Critical couplings of the tail 1/r⁸ − 1/r¹² outside a hard core in four dimensions, from Birman–Schwinger traces

In the continuum in four dimensions, H = −∇² − g v(r) (ħ = 1, mass ½), with v(r) = 1/r⁸ − 1/r¹² outside a hard core at r = 1, where the wavefunction vanishes. Bound states with ℓ = 0 appear at couplings g₁ < g₂ < …. Bound the first two from the sums Tₙ = Σⱼ gⱼ⁻ⁿ, then repeat for ℓ = 1 and for ℓ = 2.

Bounds are rounded outwards (lower ones down, upper ones up). Percentages come from the printed numbers.

At zero energy the decaying radial function is f/r², with f″ − f′/r = −g v f and f(∞) = 1. It fits the core when the Jost function D(g) = f(1) vanishes. In f = Σ(−g)ⁿfₙ, with f₀ = 1, the step from v fₙ to fₙ₊₁ turns r^(−p) into r^(2−p)/((p − 2)p). With D = Σ(−g)ⁿdₙ:

v f₀ = 1/r⁸ − 1/r¹²
f₁ = 1/(48r⁶) − 1/(120r¹⁰)
d₁ = 1/48 − 1/120 = 1/80 = 0.0125
v f₁ = 1/(48r¹⁴) − 7/(240r¹⁸) + 1/(120r²²)
f₂ = 1/(8064r¹²) − 7/(69120r¹⁶) + 1/(52800r²⁰)
d₂ = 1/8064 − 7/69120 + 1/52800 = 1109/26611200 ≈ 0.00004167418
d₃ = 53/838656000, d₄ ≈ 5.455630×10⁻¹¹, d₅ ≈ 3.036491×10⁻¹⁴, d₆ ≈ 1.179507×10⁻¹⁷

Decimals are shown rounded, and later steps use unrounded values. D is the determinant Π(1 − g/gⱼ) of a positive kernel, so T₁ = d₁, T₂ = d₁T₁ − 2d₂, and so on by Newton's identities:

T₂ = 1/6400 − 1109/13305600 = 97/1330560 ≈ 0.00007290164
T₃ = 97/106444800 − 1109/2128896000 + 53/279552000 = 107/184504320 ≈ 5.799322×10⁻⁷
T₄ ≈ 7.249153×10⁻⁹ − 3.038116×10⁻⁹ + 7.899544×10⁻¹⁰ − 2.182252×10⁻¹⁰ ≈ 4.782766×10⁻⁹
T₅ ≈ 3.969336×10⁻¹¹, T₆ ≈ 3.298303×10⁻¹³

Positivity means Tₙ^(−1/n) < g₁ < Tₙ₋₁/Tₙ. By Bonferroni's inequalities, the first zero of D cut off at order n is a lower bound for odd n and an upper one for even n. A validated node count gives 120.306980 < g₁ < 120.306982, and brackets give each printed bound's relative error, from the middle of that interval.

n | Tₙ^(−1/n) | Tₙ₋₁/Tₙ | zero at order n
1 | 80 (34%) | none | 80 (34%)
2 | 117.1 (2.7%) | 172 (43%) | none
3 | 119.91 (0.33%) | 125.8 (4.6%) | 118.2 (1.8%)
4 | 120.248 (0.049%) | 121.26 (0.79%) | 120.46 (0.13%)
5 | 120.2974 (0.0080%) | 120.50 (0.16%) | 120.2998 (0.0060%)
6 | 120.3053 (0.0014%) | 120.345 (0.032%) | 120.30723 (0.00021%)

Four traces also define a 2×2 Ritz problem, (T₁ − gT₂)(T₃ − gT₄) = (T₂ − gT₃)², or g² − 1417.527g + 156639.0 = 0. Its roots G₁ ≈ 120.795 and G₂ ≈ 1296.7 give g₁ ≤ 120.80, 1.9 times closer than T₃/T₄, and g₂ ≤ 1297. Taking G₂⁻⁴ ≈ 3.54×10⁻¹³ out of T₄ raises that trace's bound from 120.2486 to g₁ ≥ 120.2508, which removes 3.8% of its error. Taking G₁⁻² ≈ 0.000068533 out of T₂ gives g₂ ≥ 478, which is 17% below the node count's g₂ ≈ 577.95.

For ℓ = 1, the divisor is (p − 2)(p + 2):
v f₀ = 1/r⁸ − 1/r¹²
f₁ = 1/(60r⁶) − 1/(140r¹⁰)
d₁ = 1/60 − 1/140 = 1/105 ≈ 0.009523810
v f₁ = 1/(60r¹⁴) − 1/(42r¹⁸) + 1/(140r²²)
f₂ = 1/(11520r¹²) − 1/(13440r¹⁶) + 1/(67200r²⁰)
d₂ = 1/11520 − 1/13440 + 1/67200 = 11/403200 ≈ 0.00002728175
v f₂ = 1/(11520r²⁰) − 13/(80640r²⁴) + 1/(11200r²⁸) − 1/(67200r³²)
f₃ = 1/(4561920r¹⁸) − 1/(3548160r²²) + 1/(8736000r²⁶) − 1/(68544000r³⁰)
d₃ = 1/4561920 − 1/3548160 + 1/8736000 − 1/68544000 = 1643/44108064000 ≈ 3.724942×10⁻⁸
d₄ ≈ 2.968098×10⁻¹¹
T₂ = 1/11025 − 11/201600 = 17/470400 ≈ 0.00003613946
T₃ = 17/49392000 − 11/42336000 + 1643/14702688000 = 7849/40023984000 ≈ 1.961074×10⁻⁷
T₄ ≈ 1.867690×10⁻⁹ − 9.859475×10⁻¹⁰ + 3.547564×10⁻¹⁰ − 1.187239×10⁻¹⁰ ≈ 1.117775×10⁻⁹
Then g² − 1836.376g + 289850.4 = 0, so 172.95 ≤ g₁ ≤ 174.5 and, from T₂, 553 ≤ g₂ ≤ 1662.

For ℓ = 2, the divisor is (p − 2)(p + 4):
v f₀ = 1/r⁸ − 1/r¹²
f₁ = 1/(72r⁶) − 1/(160r¹⁰)
d₁ = 1/72 − 1/160 = 11/1440 ≈ 0.007638889
v f₁ = 1/(72r¹⁴) − 29/(1440r¹⁸) + 1/(160r²²)
f₂ = 1/(15552r¹²) − 29/(506880r¹⁶) + 1/(83200r²⁰)
d₂ = 1/15552 − 29/506880 + 1/83200 = 16997/889574400 ≈ 0.00001910689
d₃ ≈ 2.366452×10⁻⁸, d₄ ≈ 1.747741×10⁻¹¹
T₂ = 121/2073600 − 16997/444787200 = 3583/177914880 ≈ 0.00002013884
T₃ = 3583/23290675200 − 16997/116453376000 + 182065529/2564536246272000 ≈ 7.887653×10⁻⁸
T₄ ≈ 6.025291×10⁻¹⁰ − 3.847907×10⁻¹⁰ + 1.807706×10⁻¹⁰ − 6.990963×10⁻¹¹ ≈ 3.285994×10⁻¹⁰
Then g² − 2326.791g + 497232.8 = 0, so 234.88 ≤ g₁ ≤ 238.1 and, from T₂, 633 ≤ g₂ ≤ 2089.

In these two cases node counts give g₁ ≈ 173.13 and 235.31, and g₂ ≈ 689.11 and 810.06, so g₂/g₁ goes from 4.80 to 3.98 and 3.44. Bargmann's 1/T₁ now falls short of g₁ by 39% and 44%, and T₂^(−1/2) by 3.9% and 5.3%. Since 238.1 < 478, the first ℓ = 2 level binds before the second ℓ = 0 level.